Lehmann's bounds on two ³Σ⁺ levels of LiHe₂H⁶⁺ (line, R = 0.8 bohr)

Two electrons move in the continuum around fixed nuclei: Li, He(1), H and He(2) lie on a line in that order, with spacing R, where R = 0.8. In atomic units Ĥ = h₁ + h₂ + 1/r₁₂, with h = −∇²/2 − 3/r_Li − 2/r_He(1) − 1/r_H − 2/r_He(2). Energies omit the nuclear repulsion, 2·2/0.8 + 6/0.8 + 3/1.6 + 4/1.6 + 6/2.4 = 19.375. The point group is C∞v, of whose rotations about the z axis only multiples of 45° are used to sort the states. In the sector ³Σ⁺ (totally symmetric), the levels are E₀ ≤ E₁ ≤ …, with each multiplet counted once. Enclose the lowest few together.

Energy bounds are rounded outwards (lower ones and ρ down, upper ones up), and certified gaps are rounded up. The height above E₀ and its percentage come from the printed bounds.

The states of h below −1.56 are counted by the eigenvalues above 1 of its Birman–Schwinger kernel. Expanding that in 2024 Sturmians, with a bound on the rest, shows that eigenvalue number 29 is at most 0.976, so there are only 28: 10×σ + 5×π + 3×δ + φ. Gaussian orbitals |i⟩ approximate those, and 2×π + 3×σ more allow for correlation. Bounds on their residuals prove h ≥ Σ eᵢ|i⟩⟨i| − 1.56(1 − P), where P projects on all 35. These are the main ones used below, with their radius about the centre of charge, their mean inverse distance from each kind of centre (which shows where they sit) and their e:

orbital | √⟨r²⟩ | ⟨1/r_Li⟩ | ⟨1/r_He(1)⟩ | ⟨1/r_H⟩ | ⟨1/r_He(2)⟩ | e
1σ | 0.923 | 2.55 | 1.82 | 0.83 | 0.49 | −8.929
2σ | 0.994 | 1.32 | 1.46 | 1.54 | 1.02 | −6.711
3σ | 1.33 | 0.93 | 1.23 | 1.16 | 1.71 | −5.430
4σ | 1.7 | 0.83 | 0.88 | 0.64 | 0.60 | −3.598
5σ | 1.7 | 0.73 | 0.81 | 1.14 | 0.85 | −3.186
6σ | 2.1 | 0.80 | 0.70 | 0.59 | 0.63 | −2.765
7σ | 2.5 | 0.50 | 0.55 | 0.55 | 0.66 | −2.395

Without repulsion a configuration has its bare energy, the sum of its e. A state with an electron outside P is only known to lie above −8.929 − 1.56 = −10.489, a ceiling on every bound from these orbitals. Bazley's projection restores part of the repulsion: by Cauchy–Schwarz, 1/r₁₂ is at least the operator that is (Q r₁₂ Q)⁻¹ on a set Q of configurations and 0 elsewhere, so that replacement lowers every level.

Alone in Q, a configuration is lifted by 1/⟨r₁₂⟩, which is less than its true ⟨1/r₁₂⟩, while the others stay at their bare energies. The lowest few are:

sector | configuration | bare | ⟨r₁₂⟩ | bare + 1/⟨r₁₂⟩ | ⟨1/r₁₂⟩
³Σ⁺ | 1σ 2σ | −8.929 − 6.711 = −15.640 | 1.424 | −14.94 | 0.829
³Σ⁺ | 1σ 3σ | −8.929 − 5.430 = −14.359 | 1.743 | −13.79 | 0.716
³Σ⁺ | 1σ 4σ | −8.929 − 3.598 = −12.527 | 1.664 | −11.93 | 0.707
³Σ⁺ | 2σ 3σ | −6.711 − 5.430 = −12.141 | 1.761 | −11.57 | 0.684
³Σ⁺ | 1σ 5σ | −8.929 − 3.186 = −12.115 | 1.936 | −11.60 | 0.666
³Σ⁺ | 1σ 6σ | −8.929 − 2.765 = −11.694 | 1.995 | −11.19 | 0.606
³Σ⁺ | 1σ 7σ | −8.929 − 2.395 = −11.324 | 2.596 | −10.94 | 0.486

That projection supplies a ρ ≤ Eₙ. Take the lowest n Ritz functions ψ of K correlated Gaussians, with upper bounds λ and residuals r = (Ĥ − λ)ψ. If their matrix of (Ĥ − x)(Ĥ − ρ) has k negative eigenvalues, then at least k levels lie between x and ρ, so Eₙ₋ₖ > x. That is Lehmann's bound. Even with half its kinetic energy, h is certified to stay above −14.8. So with T the electrons' kinetic energy and any s > 0, Ĥ + c ≥ (T + s)/2 for c = 29.6 + s/2. Dividing the product by Ĥ + c gives a weighted bound, in which (ρ + c)μ takes the place of ‖r‖² when x is near λ, for a certified μ ≥ 2⟨r|(T + s)⁻¹|r⟩. For comparison, "one by one" estimates the gap from applying that to single functions from the top down, each taking as its ρ the better of the result for the level above and Bazley's bound on it.

³Σ⁺ has 13·12/2 (σ⊗σ) + 7·6/2 (π⊗π) + 3·2/2 (δ⊗δ) = 102 configurations. With Q made from the lowest orbitals:

orbitals | size of Q | E₀ ≥ | E₁ ≥ | E₂ ≥
2 | 1 | −14.938 | −14.359 | −12.527
3 | 3 | −14.903 | −13.724 | −12.527
8 | 7 | −14.895 | −13.713 | −12.115
12 | 16 | −14.886 | −13.684 | −11.910
18 | 34 | −14.884 | −13.680 | −11.892
28 | 58 | −14.882 | −13.676 | −11.889
31 | 73 | −14.878 | −13.670 | −11.885
35 | 102 | −14.870 | −13.658 | −11.861

Take n = 2, ρ = −11.861, s = 10 and c = 34.6. In brackets is each Ritz value's gap to its weighted lower bound, with both rounded outwards:

K | λ₀ | λ₁ | seconds
8 | −14.639 (3.360) | −13.359 (3.281) | 0.5
16 | −14.788 (0.903) | −13.535 (1.779) | 0.9
32 | −14.837 (0.202) | −13.607 (0.497) | 1.8
64 | −14.848 (0.042) | −13.625 (0.095) | 4.6
128 | −14.8509 (0.0050) | −13.628 (0.013) | 15
256 | −14.85119 (0.00059) | −13.6287 (0.0015) | 53

At K = 256, the certified gaps compare with the estimates from the matrix's diagonal alone:

level | ‖r‖²/(ρ − λ) | unweighted gap | μ(ρ + c)/(ρ − λ) | weighted gap | one by one
E₀ | 0.997/2.99019 ≈ 0.33 | 0.34 | 7.57×10⁻⁵·22.739/2.99019 ≈ 0.00058 | 0.00059 | 0.0013
E₁ | 1.17/1.7677 ≈ 0.66 | 0.66 | 0.000108·22.739/1.7677 ≈ 0.0014 | 0.0015 | 0.0014

level | leading configurations (uncertified) | best enclosure | height above E₀
E₀ | 1σ 2σ 96% | [−14.85178, −14.85119] | —
E₁ | 1σ 3σ 96% | [−13.6302, −13.6287] | [1.22099, 1.22308] (±0.086%)